Frustrating spins 1 on a strip of 6 edge-sharing triangles

All 8 sites have spin s = 1. H = Σ J Sᵢ·Sⱼ over 13 bonds:
J = 1 on 1–2, 2–3, 2–4, 5–7, 6–7, 7–8
J = −1 on 3–4, 4–5, 5–6
J = x on 1–3, 3–5, 4–6, 6–8
As x rises from 0, bound the first point x* at which the ground state's total spin changes.

Bounds are rounded outwards (lower ones down, upper ones up), and the intercepts and slopes of the states' lines are rounded up. Percentages come from the printed bounds.

Write H = A + xB. For x ≤ 0, Lieb–Mattis applies to the sublattices {1,3,4,5,6,8} and {2,7}, of spins 6×1 = 6 and 2×1 = 2, so S = 4. Let E be the lowest energy with S = 4, and F that of the other 8 sectors. Certified diagonalization (<0.1 s) gives, at x = 0:
S | multiplets | energy ≥ | slope ⟨B⟩ ≤
0 | 91 | −9.056 | −0.232
1 | 232 | −9.444 | 0.774
2 | 280 | −9.937 | 1.890
3 | 238 | −10.417 | 2.881
4 | 154 | −10.858 | 3.737
5 | 76 | −7.944 | 3.892
6 | 28 | −4.895 | 3.810
7 | 7 | −1.001 | 4.001
The one sector left out has energy ≥ 2.999.

Split B into solvable pieces, with S(…) summing spins:
  S₃·S(1,5) ≥ −1×(2 + 1) = −3; likewise S₆·S(4,8)
So B ≥ −2×3 = −6. By Weyl, F ≥ −10.417 − 6x while E's state at x = 0 gives E ≤ −10.857 + 3.737x, so x* ≥ 0.44/9.737 ≥ 0.0451.

E and F are concave, so they lie above their chords and below their states' lines ⟨A⟩ + x⟨B⟩. The spin holds while one of E's lines is under F's chords, and has changed once one of F's lines is under E's chords. A coarse scan first finds the spin changed at x = 0.5, so start there.
x = 0.5: E ≥ −9.035 with line −10.789 + 3.511x, and F ≥ −9.394 (S = 2) with line −9.034 − 0.718x.
  −10.857 + 3.737x minus F's chord is −0.44 at 0 and 0.4055 at 0.5, so x* ≥ 0.5×0.44/0.8455 ≥ 0.26.
  −9.034 − 0.718x minus E's chord is 1.824 at 0 and −0.358 at 0.5, so x* ≤ 0.5×1.824/2.182 ≤ 0.42.
x = 0.3: E ≥ −9.751 with line −10.84 + 3.636x, and F ≥ −9.622 (S = 3) with line −10.28 + 2.198x.
  [0, 0.3] is safe: at worst, at 0.3, −9.749 < −9.622.
  −10.84 + 3.636x minus F's chord is −0.1272 at 0.3 and 0.372 at 0.5, so x* ≥ 0.3 + 0.2×0.1272/0.4992 ≥ 0.350.
  −10.28 + 2.198x minus E's chord is 0.1304 at 0.3 and −0.146 at 0.5, so x* ≤ 0.3 + 0.2×0.1304/0.2764 ≤ 0.395.
x = 0.42: E ≥ −9.318 with line −10.816 + 3.57x, and F ≥ −9.41 (S = 3) with line −9.954 + 1.3x.
  −10.816 + 3.57x minus F's chord is −0.123 at 0.3 and 0.0934 at 0.42, so x* ≥ 0.3 + 0.12×0.123/0.2164 ≥ 0.368.
  −9.954 + 1.3x minus E's chord is 0.187 at 0.3 and −0.09 at 0.42, so x* ≤ 0.3 + 0.12×0.187/0.277 ≤ 0.382.
x = 0.375: E ≥ −9.4789 with line −10.8274 + 3.5965x, and F ≥ −9.4757 (S = 3) with line −10.0984 + 1.661x.
  [0.3, 0.375] is safe: at worst, at 0.375, −9.478 < −9.476.
  −10.8274 + 3.5965x minus F's chord is −0.0030125 at 0.375 and 0.09313 at 0.42, so x* ≥ 0.375 + 0.045×0.0030125/0.0961425 ≥ 0.3764.
  −10.0984 + 1.661x minus E's chord is 0.003375 at 0.375 and −0.08278 at 0.42, so x* ≤ 0.375 + 0.045×0.003375/0.086155 ≤ 0.3768.

So 0.3764 ≤ x* ≤ 0.3768. The width is 0.11% of the lower end, and Weyl's bound reached 12% of that end. To first order in x, S = 0 would cross at (−9.056 + 10.858)/(3.737 + 0.232) ≈ 0.454. Classical spins start to cant near 0.361. Further diagonalization finds a ground state with S = 3 at x = 0.378; S = 2 at x = 0.5; S = 1 at x = 1; S = 0 at x = 1.5, 2, 3, 5 and 10.